A one-dimensional complex ABC with contact forces

The real line holds one particle A of mass 3 and charge −1, one particle B of mass 1 and charge −1 and one particle C of mass 9 and charge 3. H = Σpᵢ²/2mᵢ + Σgᵢⱼδ(xᵢ − xⱼ) over three pairs (ħ = 1), with the charges' products g(AB) = 1, g(AC) = −3 and g(BC) = −3. Is ABC stable, and where is the bottom E of its spectrum?

Decimal bounds, including those on the margin of stability, are rounded outwards (lower ones down, upper ones up). Percentages come from the printed bounds.

A pair of reduced mass μ has the cusp exp(−κ|x|), with κ = −μg: κ(AB) = −1 × 3/4 = −3/4, κ(AC) = 3 × 9/4 = 27/4 and κ(BC) = 3 × 9/10 = 27/10. So AC is bound at −½ × 27/4 × 3 = −81/8 and BC is bound at −½ × 27/10 × 3 = −81/20.

Hall–Post: the internal kinetic energy is the sum of the pairs' relative ones with weights (mᵢ + mⱼ)/13, and each weight divides that pair's energy. Dropping the AB repulsion leaves E ≥ −(81/8)/(12/13) − (81/20)/(10/13) = −12987/800 ≥ −16.2338.

Barta: E is at least the least Hψ/ψ of any positive ψ. The product ψ of the three cusps cancels every δ, and decays in each gap at the rate a = Σκ of the pairs spanning it. With vᵢ = −∂ᵢ ln ψ/mᵢ, the three orderings up to reflection have
ordering | a | v | Hψ/ψ = −Σ½mv² | probability
ABC | 6, 189/20 | −2, −69/20, 21/20 | −6 − 4761/800 − 3969/800 = −1353/80 | 13/116
ACB | 6, 39/20 | −2, 9/20, 39/20 | −6 − 729/800 − 1521/800 = −141/16 | 63/116
BAC | 39/20, 189/20 | −39/20, −5/2, 21/20 | −1521/800 − 75/8 − 3969/800 = −1299/80 | 10/29
The least value, in ABC, proves E ≥ −1353/80 = −16.9125. The probabilities go as 1/Πa, and averaging gives E ≤ −28491/2320 ≤ −12.2806.

The v need not be a gradient. Squaring ∂ᵢ + mᵢvᵢ proves E ≥ −max Σ½mv² whenever the separation speeds of two neighbours, before and after their exchange, add up to at least −2g: −2 for AB, 6 for AC and 6 for BC. The optimum rounds to this, with v reversed and negated in mirror images.
ordering | v | Σ½mv²
ABC | −1.63, −3.18, 0.89 | 12.606
ACB | −2.36, 0.52, 2.45 | 12.57245
BAC | −1.74, −2.19, 0.93 | 12.6
In ACB, for instance, AC has 2.88 + 3.12 = 6 with CAB and CB has 1.93 + 4.07 = 6 with ABC. Hence E ≥ −12.606.

For an upper bound, let the rate in a gap depend freely on the two groups that it separates: a = 6.4 for A–BC, 2.1 for B–AC and 9 for C–AB.
ordering | probability | v | Σ½mv² | contacts Σga
ABC | 0.1200 | −32/15, −2.6, 1 | 14.71 | 6.4 − 27 = −20.6
ACB | 0.5143 | −32/15, 43/90, 2.1 | 10.06 | −19.2 − 6.3 = −25.5
BAC | 0.3657 | −2.1, −2.3, 1 | 14.64 | 2.1 − 27 = −24.9
The unrounded entries give E ≤ −12.4005, and sums of 3, 8 and 24 such functions give −12.4308, −12.4664 and −12.4755 (0.72 s).

Against E ≤ −12.4755, relative gaps are 30% for Hall–Post, 36% for Barta and 0.90% for the unrounded v, whose bound is −12.5880 (9 ms). Dropping the AB repulsion lowers that to −14.249. Uncertified, the optimum's multipliers (and the trial state) give probability 0.464 (0.493) to ACB, 0.395 (0.382) to BAC and 0.141 (0.125) to ABC, while ⟨δ⟩ is 1.38 (1.49) for AB, 6.58 (6.60) for AC and 2.27 (2.21) for BC.

Thresholds are −81/8 for B + AC, −81/20 for A + BC and 0 for C + AB. So ABC is stable, by at least 2.3505 and at most 2.4630, against B + AC.